The saturation field of the Hubbard model on the two-leg ladder

Spin-½ electrons move on an infinite one-dimensional lattice with sites A and B in each cell. Each cell's bonds, with the far end's cell offset in brackets, are of two types:
  α (legs): A–A(1), B–B(1), with t = 1
  β (rungs): A–B, with t = 1.5
Each site has three bonds.

  H = −Σ_bonds t T_ij + Σ_sites (U/2) q_i²,

with T_ij = Σ_σ (c†_iσ c_jσ + h.c.) and q_i = n_i − 1. Here U = 2. There is n = 1 electron per site. A field adds −ω times the total Sᶻ. What is the least ω = ω_c at which the state with all spins up is a ground state?

Bounds are rounded outwards (lower ones down, upper ones up), and Lanczos's values of Δ up. Percentages come from the printed bounds.

A lower bound on ω_c. The polarized state cannot hop, and is an eigenstate of H with energy 0 per site. If one flipped spin changes H by Δ, a dilute gas of them wins for ω < −Δ. Apply S⁻_A − S⁻_B, summed over the cells R with phase exp(ikR) at k = π. Lanczos's recursion from this state has the diagonal elements 0, 2, 2, 2, 2 and squared couplings 17, 320/17, 763/85, 55148/3815. Two vectors give Δ = 1 − √(1 + 17) ≤ −3.2426, and further ones −4.5766, −4.8717 and −5.0122.
A larger basis has every configuration, up to translation, that H reaches in a few steps from a flip within one site. With 96 of them, the lowest Δ is about −2.162 at k = 0, −2.551 at π/6, −3.303 at π/3, −4.046 at π/2, −4.642 at 2π/3, −5.023 at 5π/6 and −5.153 at π. At k = π the proved bounds are:
steps | configurations | ω_c is at least
1 | 8 | 3.2426
2 | 16 | 4.5913
3 | 24 | 4.9403
4 | 32 | 5.0587
6 | 48 | 5.1297
9 | 72 | 5.1498
12 | 96 | 5.1531
The flip can also fall apart. A hole at k = π changes H by at most −2.5000, and a distant down electron at k = 0 by at most −2.5000, so ω_c ≥ 5, which is no better.

An upper bound. Spread the terms of one cell of H − ωSᶻ over equivalent places in a cluster operator h, or in several (I, II, …). The whole is then a positive sum of symmetric copies of these, so if all spins up is lowest in each, it is an exact ground state. The table has the least ω for which this was proved, with each type of term's total shared equally and with the shares optimized. In equal sharing, each of several clusters counts once for every symmetric copy that it has per cell. All sites are equivalent. Sites are named by position, so B1 is site B of cell 1.
row | sites | bonds | equal weights | optimized | excess over 5.1531 | seconds
(a) | A0 B0; A0 A1 | 1β; 1α | 8.056 | 6.072 | 18% | <0.1
(b) | A0 B0 A1 | 1α 1β | 6.361 | 5.757 | 12% | <0.1
(c) | A0 B0 A1 B1 | 2α 2β | 5.602 | 5.602 | 8.7% | <0.1
(d) | A0 A1 B1 A2 | 2α 1β | 7.028 | 5.591 | 8.5% | <0.1
(e) | A0 B0 A1 B1 A2 | 3α 2β | 6.063 | 5.493 | 6.6% | 0.3
(f) | A0 B0 A1 B1 A2 B2 | 4α 3β | 5.713 | 5.422 | 5.2% | 0.6
(g) | A0 B0 A1 B1 A2 B2 A3 | 5α 3β | 6.053 | 5.372 | 4.2% | 3

Row (a), with sites numbered from 1 as listed, has bonds β 12 in I and α 12 in II. At ω = 6.08, take
  h on I = −1.5 T_12 + 0.857(q_1² + q_2²)/2 − 5.21(Sᶻ_1 + Sᶻ_2)/2.
  h on II = −2 T_12 + 1.143(q_1² + q_2²)/2 − 6.95(Sᶻ_1 + Sᶻ_2)/2.
All spins up has −2.605 and −3.475. With Sᶻ lower by ½, 1, 3/2, … the lowest levels exceed that by about 0.23, 0.003, 2.84, 5.21 on I; 0.31, 0.006, 3.78, 6.95 on II. So ω_c ≤ 6.08. The table's 6.072 has a separate certificate, not shown, with less rounded coefficients.

Row (b) has bonds α 13, β 12. At ω = 5.76, take
  h = −2 T_13 − 1.5 T_12 + 1.378 q_1² + 0.158 q_2² + 0.464 q_3² − 5.759 Sᶻ_1 − 2.469 Sᶻ_2 − 3.292 Sᶻ_3.
All spins up has −5.76. The levels exceed that by about 0.22, 0.003, 1.49, 2.71, 7.69, 11.52. So ω_c ≤ 5.76. The table's 5.757 has a separate certificate.

Row (e) has bonds α 13 24 35, β 12 34. At ω = 5.5, take
  h = −1.01 T_13 − 0.346 T_24 − 0.644 T_35 − 0.359 T_12 − 1.141 T_34 + 0.389 q_1² + 0.124 q_2² + 0.964 q_3² + 0.418 q_4² + 0.105 q_5² − 2.149 Sᶻ_1 − 1.112 Sᶻ_2 − 4.386 Sᶻ_3 − 2.351 Sᶻ_4 − 1.002 Sᶻ_5.
All spins up has −5.5. The levels exceed that by about 0.09, 0.003, 0.48, 0.85, 1.83, 2.66, 3.95, 4.78, 8.33, 11.00. So ω_c ≤ 5.5. The table's 5.493 has a separate certificate.

Row (f) has bonds α 13 24 35 46, β 12 34 56. At ω = 5.43, take
  h = −2(T_13 + T_24 + T_35 + T_46)/4 − 0.333(T_12 + T_56)/2 − 1.167 T_34 + 0.608(q_1² + q_2² + q_5² + q_6²)/4 + 1.392(q_3² + q_4²)/2 − 4.114(Sᶻ_1 + Sᶻ_2 + Sᶻ_5 + Sᶻ_6)/4 − 6.746(Sᶻ_3 + Sᶻ_4)/2.
All spins up has −5.43. The levels exceed that by about 0.07, 0.003, 0.45, 0.79, 1.33, 1.77, 2.43, 2.99, 4.35, 5.36, 8.44, 10.86. So ω_c ≤ 5.43. The table's 5.422 has a separate certificate.

Row (g) is best, and equal weights reach only 5.602. Result: 5.1531 ≤ ω_c ≤ 5.372. So no larger complex can lie more than 0.2189 per flip below the best of the trial states. The upper bound comes from row (g), by a separate certificate that is not shown.